The anatomy of a DQG certificate for sulfine (H₂CSO) with C–H1 at 1.3 Å, (10e, 9o)

The model geometry is planar Cs, with these bond lengths in Å: C–S 1.62; S–O 1.49; C–H1 1.09; C–H2 1.09. Angles: O–S–C 115°, H1–C–S 117°, H2–C–S 123°. Dihedral: H1–C–S–O 180°. From there C–H1 is set to 1.3 Å, the pieces moving rigidly. H is the Coulomb Hamiltonian of 10 electrons in the 9 natural orbitals of a ¹A′ CASSCF/cc-pVDZ solution, with 11 inner orbitals (10 a′, 1 a″) kept full. This finite model is defined by its integrals in double precision, and its lower bounds say nothing about the continuum.

Orbitals (Cs labels; main atomic weights):
1 (a″): π(C–S, S–O); S 3p 53%, O 2p 38%
2 (a′): σ(C–S); S 3p 48%, C 2p 26%
3 (a′): σ(S–O, C–H1); O 2p 36%, S 3p 21%, C 2p 14%
4 (a′): σ(C–H1); C 2p 35%, H1 1s 31%, O 2p 23%
5 (a″): mixed π; C 2p 46%, O 2p 42%
6 (a″): π*(C–S, S–O); C 2p 42%, S 3p 37%
7 (a′): σ*(C–S, S–O, C–H); H1 1s 29%, S 3p 16%, O 2p 15%
8 (a′): σ*(S–O, C–H1); C 2p 29%, H1 1s 25%, S 3p 17%
9 (a′): σ*(C–S); S 3p 47%, C 2p 21%, non-valence 10%

The determinant Φ with occupations |222220000⟩ lies at −511.3023 hartree. E is H's lowest singlet eigenvalue, in millihartree (mEh) from there, and −E will be called the correlation energy. Which spin and symmetry blocks of the D, Q and G conditions carry the lower bound, and which squares hold its slack?

Energy bounds are rounded outwards (lower ones down, upper ones up). The gaps and percentages that follow come from the printed numbers, except the channels' shares in Φ and Ψ, which are rounded to add up to 100%.

⟨H⟩ is linear in the one- and two-electron density matrices (the moments), so its minimum under conditions that every state obeys is a lower bound, here certified in interval arithmetic. The minimizing moments are called the optimum. With annihilators a, occupations n = a†a and their total N, ⟨B†B⟩ ≥ 0 for any linear combination B of monomials aa (D), a†a† (Q) or a†a (G). The moments are spin-invariant, and obey the sum rules ⟨X(N − 10)⟩ = ⟨XS_z⟩ = 0 for X = 1 or a†a. So the 10 electrons form 15 singlet and 30 triplet pairs, and the 8 holes 10 and 18. The singlet operators are P(p,q) = (a_p↑a_q↓ + a_q↑a_p↓)/√2, P(p,p) = a_p↑a_p↓ and C(p,q) = (a†_p↑a_q↑ + a†_p↓a_q↓)/√2, and the triplets are represented by R(p,q) = a_p↑a_q↑ and M(p,q) = a†_p↑a_q↓. Each condition thus splits into a singlet and a triplet channel, which are matrices with a row for each operator.

Full CI (2,688 ¹A′ functions) gives a state Ψ with the leading weights |222220000⟩ 0.902, |222202000⟩ 0.035, |221120110⟩ 0.0069, |212211001⟩ 0.0051, |221211100⟩ 0.0046, |222111010⟩ 0.0044 and occupations 1.981, 1.979, 1.970, 1.961, 1.906, 0.112, 0.041, 0.032, 0.020. Ψ proves E ≤ −132.63 and is numerically exact, so a lower bound's gap to that is its own slack. DQG gives E ≥ −147.10 in 0.6 s, a gap of 14.47 mEh, or 11% of the correlation energy.

The multipliers found write H − L = Σ w B†B, with L the bound and w ≥ 0 in mEh, up to the sum rules and the spin average. So in Φ the squares add up to −L = 147.1 mEh. These are the largest, with the leading terms of each normalized B (all such details are uncertified).
block | terms of B that annihilate Φ | its other terms | w | ⟨B†B⟩ in Φ | product
G singlet A′ | 0.32 C(3,4) − 0.31 C(7,8) + 0.30 C(5,6) + … | 0.13 C(6,5) + 0.09 C(1,1) − 0.09 C(2,2) − 0.08 C(4,4) + 0.07 C(3,3) + … | 1830 | 0.027 | 49.4
G singlet A′ | 0.37 C(2,9) − 0.37 C(2,7) + 0.35 C(1,6) + … | −0.13 C(4,4) + 0.12 C(1,1) + 0.11 C(6,1) + 0.11 C(2,2) − 0.07 C(3,3) + … | 1029 | 0.028 | 28.8
G singlet A′ | 0.42 C(4,8) + 0.34 C(4,7) − 0.32 C(3,7) + … | −0.21 C(4,4) + 0.21 C(2,2) + 0.07 C(8,4) − 0.07 C(3,3) − 0.06 C(6,5) + … | 861 | 0.017 | 14.6
G triplet A′ | 0.62 M(4,8) − 0.54 M(3,7) + 0.31 M(4,7) + … | −0.08 M(8,4) − 0.06 M(7,4) + 0.06 M(7,3) + 0.06 M(6,5) + 0.03 M(8,3) + … | 436 | 0.018 | 7.85
That is 68% of the sum.

In Ψ they add up to the gap, and the bound would be exact if every B annihilated Ψ. These are the largest there.
block | terms of B that annihilate Φ | its other terms | w | ⟨B†B⟩ in Ψ | product
G singlet A′ | 0.32 C(3,4) − 0.31 C(7,8) + 0.30 C(5,6) + … | 0.13 C(6,5) + 0.09 C(1,1) − 0.09 C(2,2) − 0.08 C(4,4) + 0.07 C(3,3) + … | 1830 | 0.00086 | 1.57
G singlet A′ | 0.37 C(2,9) − 0.37 C(2,7) + 0.35 C(1,6) + … | −0.13 C(4,4) + 0.12 C(1,1) + 0.11 C(6,1) + 0.11 C(2,2) − 0.07 C(3,3) + … | 1029 | 0.00097 | 0.998
G singlet A′ | 0.67 C(5,6) + 0.34 C(8,9) − 0.22 C(3,4) + … | −0.14 C(3,3) + 0.12 C(5,5) + 0.12 C(6,5) + 0.12 C(1,1) − 0.07 C(4,4) + … | 184 | 0.0038 | 0.699
G triplet A′ | 0.36 M(7,9) − 0.30 M(3,8) + 0.28 M(4,7) + … | −0.04 M(7,4) + 0.03 M(8,3) + 0.03 M(6,1) − 0.03 M(7,2) − 0.02 M(9,4) + … | 636 | 0.00089 | 0.566
That is 26% of the sum.

Each channel's share of those two sums, over all its squares before rounding, and the bound without it:
channel | rows | in Φ | in Ψ | E ≥ without it | factor on the gap
D singlet | 45 | 4% | 4% | −150.21 | ×1.21
D triplet | 36 | < 1% | < 1% | −147.11 | ×1.00
Q singlet | 45 | 11% | 11% | −156.5 | ×1.65
Q triplet | 36 | < 1% | 9% | −149.66 | ×1.18
G singlet | 81 | 71% | 56% | −1086 | ×65.9
G triplet | 81 | 14% | 20% | −158.6 | ×1.79

Without the G singlet, the optimum violates G, for example on orbitals 3 [σ(S–O, C–H1)], 4 [σ(C–H1)], 5 [mixed π], 6 [π*(C–S, S–O)], 7 [σ*(C–S, S–O, C–H)] and 8 [σ*(S–O, C–H1)]. Take B₁ = a†₅↓a₆↓, B₂ = a†₈↑a₇↑ and B₃ = a†₃↑a₄↑.
rounded mean of | Ψ | optimum
B₁†B₁ = (1−n₅↓)n₆↓ = n₆↓ − n₅↓n₆↓ | 0.046 | 0.226
B₂†B₂ = n₇↑(1−n₈↑) = n₇↑ − n₇↑n₈↑ | 0.020 | 0.167
B₃†B₃ = (1−n₃↑)n₄↑ = n₄↑ − n₃↑n₄↑ | 0.015 | 0.067
B₁†B₂ = a†₆↓a₅↓a†₈↑a₇↑ = a†₆↓a†₈↑a₇↑a₅↓ | 0.000 | 0.229
B₁†B₃ = a†₆↓a₅↓a†₃↑a₄↑ = a†₃↑a†₆↓a₅↓a₄↑ | 0.000 | −0.178
B₂†B₃ = a†₇↑a₈↑a†₃↑a₄↑ = a†₃↑a†₇↑a₈↑a₄↑ | 0.006 | 0.109
For B = B₁ − B₂ + B₃, the last column gives ⟨B†B⟩ = 0.226 + 0.167 + 0.067 − 2×0.229 − 2×0.178 − 2×0.109 = −0.572, against 0.069 in Ψ.

Without the G triplet, the optimum violates G, for example on orbitals 7 [σ*(C–S, S–O, C–H)] and 8 [σ*(S–O, C–H1)]. Take B₁ = a†₈↑a₇↓ and B₂ = a†₇↑a₈↓.
rounded mean of | Ψ | optimum
B₁†B₁ = n₇↓(1−n₈↑) = n₇↓ − n₇↓n₈↑ | 0.0152 | 0.0075
B₂†B₂ = (1−n₇↑)n₈↓ = n₈↓ − n₇↑n₈↓ | 0.0105 | 0.0035
B₁†B₂ = a†₇↓a₈↑a†₇↑a₈↓ = −a†₇↑a†₇↓a₈↓a₈↑ | −0.0057 | −0.0078
In the last column the cross term's size exceeds the Cauchy–Schwarz limit √(0.0075×0.0035) = 0.0051. For B = B₁ + B₂, ⟨B†B⟩ = 0.0075 + 0.0035 − 2×0.0078 = −0.0046, against 0.0143 in Ψ.

Without the Q singlet, the optimum violates Q, for example on orbitals 1 [π(C–S, S–O)], 5 [mixed π] and 6 [π*(C–S, S–O)]. Take B₁ = a†₆↑a†₆↓, B₂ = a†₅↑a†₅↓ and B₃ = a†₁↑a†₁↓.
rounded mean of | Ψ | optimum
B₁†B₁ = (1−n₆↑)(1−n₆↓) = 1 − n₆↑ − n₆↓ + n₆↑n₆↓ | 0.930 | 0.912
B₂†B₂ = (1−n₅↑)(1−n₅↓) = 1 − n₅↑ − n₅↓ + n₅↑n₅↓ | 0.037 | 0.053
B₃†B₃ = (1−n₁↑)(1−n₁↓) = 1 − n₁↑ − n₁↓ + n₁↑n₁↓ | 0.004 | 0.008
B₁†B₂ = a₆↓a₆↑a†₅↑a†₅↓ = a†₅↑a†₅↓a₆↓a₆↑ | −0.184 | −0.218
B₁†B₃ = a₆↓a₆↑a†₁↑a†₁↓ = a†₁↑a†₁↓a₆↓a₆↑ | −0.054 | −0.102
B₂†B₃ = a₅↓a₅↑a†₁↑a†₁↓ = a†₁↑a†₁↓a₅↓a₅↑ | 0.011 | −0.026
For B = B₁ + 2B₂ + 2B₃, the last column gives ⟨B†B⟩ = 0.912 + 4×0.053 + 4×0.008 − 4×0.218 − 4×0.102 − 8×0.026 = −0.332, against 0.230 in Ψ.

Without the D singlet, the optimum violates D, for example on orbitals 5 [mixed π], 6 [π*(C–S, S–O)] and 8 [σ*(S–O, C–H1)]. Take B₁ = a₅↓a₅↑, B₂ = a₆↓a₆↑ and B₃ = a₈↓a₈↑.
rounded mean of | Ψ | optimum
B₁†B₁ = n₅↑n₅↓ | 0.943 | 0.939
B₂†B₂ = n₆↑n₆↓ | 0.042 | 0.046
B₃†B₃ = n₈↑n₈↓ | 0.005 | 0.005
B₁†B₂ = a†₅↑a†₅↓a₆↓a₆↑ | −0.184 | −0.197
B₁†B₃ = a†₅↑a†₅↓a₈↓a₈↑ | −0.004 | −0.031
B₂†B₃ = a†₆↑a†₆↓a₈↓a₈↑ | 0.002 | −0.009
For B = B₁ + 3B₂ + 3B₃, the last column gives ⟨B†B⟩ = 0.939 + 9×0.046 + 9×0.005 − 6×0.197 − 6×0.031 − 18×0.009 = −0.132, against 0.274 in Ψ.

Without the Q triplet, the optimum violates Q, for example on orbitals 1 [π(C–S, S–O)] and 6 [π*(C–S, S–O)]. For B = a†₁↑a†₆↑, B†B = (1−n₁↑)(1−n₆↑) = 1 − n₁↑ − n₆↑ + n₁↑n₆↑ has the mean 0.0007 in Ψ, but −0.0013 in that optimum.

Dropping a single symmetry block of G gives these lower bounds, and factors on the gap.
symmetry | rows | singlet | triplet
A′ | 45 | −1085 (×65.8) | −158.3 (×1.77)
A″ | 36 | −153.3 (×1.43) | −147.41 (×1.02)